Temple's bound for H₅⁴⁺ as an uneven chain

Nuclei 1–5, each of charge 1, are fixed on the z axis at 0, 1.2, 2.4, 4.2 and 6.6. An electron in ℝ³, at distances r₁, …, r₅ from them, has H = −½Δ − 1/r₁ − … − 1/r₅ in atomic units. We enclose its ground energy E from a trial function's mean ⟨H⟩ and variance σ².

Bounds are rounded outwards (lower ones down, upper ones up), and gaps come from the printed numbers. Each basis's ⟨H⟩ and Eckart's numerator are rounded up, and ρ and Eckart's denominator down.

The point group is C∞v, and no two sites are equivalent. The distances, which the sums use unrounded, are
site | to 1 | to 2 | to 3 | to 4 | to 5 | others' charge/distance, summed | ⟨H⟩ in its 1s orbital
1 | 0 | 1.2 | 2.4 | 4.2 | 6.6 | 1.64 | −1.96
2 | 1.2 | 0 | 1.2 | 3 | 5.4 | 2.19 | −2.35
3 | 2.4 | 1.2 | 0 | 1.8 | 4.2 | 2.04 | −2.32
4 | 4.2 | 3 | 1.8 | 0 | 2.4 | 1.54 | −1.99
5 | 6.6 | 5.4 | 4.2 | 2.4 | 0 | 0.991 | −1.48

The ground state has no node, so the group leaves it unchanged, and all trial functions below are invariant too. If ρ is at most the next level of that symmetry, then ⟨(H−E)(H−ρ)⟩ ≥ 0, so E ≥ ⟨H⟩ − σ²/(ρ − ⟨H⟩) once ⟨H⟩ < ρ. Birman–Schwinger with N Sturmian shells on each of the 5 sites and a bounded tail certifies these floors under the first three such levels:
N | lowest | second | third | time
2 | −3.34 | −2.92 | −2.76 | 20 ms
4 | −2.78 | −2.24 | −1.93 | 20 ms
6 | −2.66 | −2.13 | −1.77 | 30 ms
8 | −2.63 | −2.10 | −1.73 | 50 ms
12 | −2.62 | −2.08 | −1.71 | 0.1 s
20 | −2.611 | −2.073 | −1.702 | 1.4 s
So take ρ = −2.08.

As a first trial function u, add up
−e^(−0.25r₁²) + 4e^(−2r₁²);
4e^(−0.25r₂²) + 10e^(−2r₂²);
2e^(−0.25r₃²) + 8e^(−2r₃²);
2e^(−2r₄²).
With T = −½Δ and V = T − H, normalized u has ⟨T⟩ = 0.812, ⟨V⟩ = 3.354, ‖Tu‖² = 2.219, 2⟨Tu,Vu⟩ = 8.275 and ⟨V²⟩ = 13.342. So ⟨H⟩ is in [−2.542, −2.541] and σ² = ‖Hu‖² − ⟨H⟩² ≈ 2.219 − 8.275 + 13.342 − 6.461, from unrounded integrals, is at most 0.826, which gives E ≥ −2.542 − 0.826/0.461 ≥ −4.34.

Now give each site Gaussians with exponents 0.05×2.5ʲ, j = 0–31 for s, 1–10 for p, 1–6 for d and 2–4 for f, and keep their combinations of that symmetry; the interval integrals take 7.7 s. Temple uses the Ritz vector, and Lehmann's bound is Temple's maximized over the basis, which grows in j or in angular momentum, whichever gives the smaller σ². The split is the percentage of σ² within 0.08 of a site, from 0.08 to 0.8, and beyond 0.8 (uncertified).
basis | size | ⟨H⟩ | σ² ≤ | split | Temple | Lehmann | its gap/(−E)
s, j≤3 | 20 | −2.554 | 0.791 | 38/53/9 | −4.23 | −4.03 | 57%
s, j≤6 | 35 | −2.606 | 0.370 | 83/16/1 | −3.31 | −3.23 | 24%
s, j≤10 | 55 | −2.607 | 0.0819 | 79/18/3 | −2.77 | −2.76 | 5.9%
s, j≤15 | 80 | −2.6072 | 0.0246 | 31/59/10 | −2.654 | −2.649 | 1.6%
sp, j≤15 | 130 | −2.6090 | 0.00937 | 74/20/6 | −2.627 | −2.626 | 0.65%
sp, j≤20 | 155 | −2.60904 | 0.00316 | 24/58/18 | −2.6151 | −2.6147 | 0.22%
spd, j≤20 | 185 | −2.60922 | 0.000733 | 95/4/1 | −2.6107 | −2.6106 | 0.053%
spd, j≤25 | 210 | −2.609226 | 0.000109 | 67/25/8 | −2.60944 | −2.60942 | 0.0074%
spd, j≤31 | 240 | −2.6092266 | 4.24×10⁻⁵ | 16/63/21 | −2.609307 | −2.609295 | 0.0026%
spdf, j≤31 | 255 | −2.6092269 | 3.41×10⁻⁵ | 18/62/20 | −2.609292 | −2.609283 | 0.0022%
In the last row Temple's bound is 3.41×10⁻⁵/0.529 ≈ 6.4×10⁻⁵ under ⟨H⟩, and beats the Sturmian floor −2.611.

Raising the top exponent from 4.5×10⁶ to 4.4×10⁸ divides σ² by 6.7 and lifts Temple's bound by 0.0013, while the unrounded ⟨H⟩ moves by less than 10⁻⁹. A missing cusp costs variance in proportion to (charge × ψ)² at the site. The best ψ has |ψ| = 0.29 at {1}, |ψ| = 0.65 at {2}, |ψ| = 0.55 at {3}, |ψ| = 0.12 at {4} and |ψ| = 0.0054 at {5}, which, counting every site, predicts shares of 10%, 51%, 37%, 2% and <1%; within 0.08 of the sites, the row spd, j≤20 has 11%, 51%, 36%, 2% and <1%.

Leaving out some of the 255 functions moves the two unrounded bounds as follows:
left out | ⟨H⟩ rises by | Lehmann falls by
j>10 | 5.2×10⁻⁶ | 0.12
exponents up to 0.125 | 1.2×10⁻⁵ | 6.8×10⁻⁵
p | 0.00018 | 0.0059
d | 0.00012 | 0.0031
f | 3.0×10⁻⁷ | 1.2×10⁻⁵
those on {1} | 0.0032 | 0.0048
those on {2} | 0.016 | 0.047
those on {3} | 0.012 | 0.043
those on {4} | 0.0012 | 0.00089
those on {5} | 4.0×10⁻⁶ | 2.2×10⁻⁵

The second level's floor from N = 2, −2.92, is under E itself and can't serve as ρ. With ρ = −2.24 from N = 4, Temple's last gap would be 9.2×10⁻⁵ in place of 6.4×10⁻⁵. Lehmann's method with two levels under ρ = −1.71 gives E ≥ −2.609260. Its floor for the second level of this symmetry, with the second Ritz value, puts that level in [−2.071610, −2.071555], which is [0.537616, 0.537705] above E. By Eckart's inequality, at most (⟨H⟩ − E)/(ρ − E) ≤ 3.4×10⁻⁵/0.529 ≤ 6.5×10⁻⁵ of the last Ritz vector's squared norm lies outside the true state. Altogether −2.60926 ≤ E ≤ −2.6092269.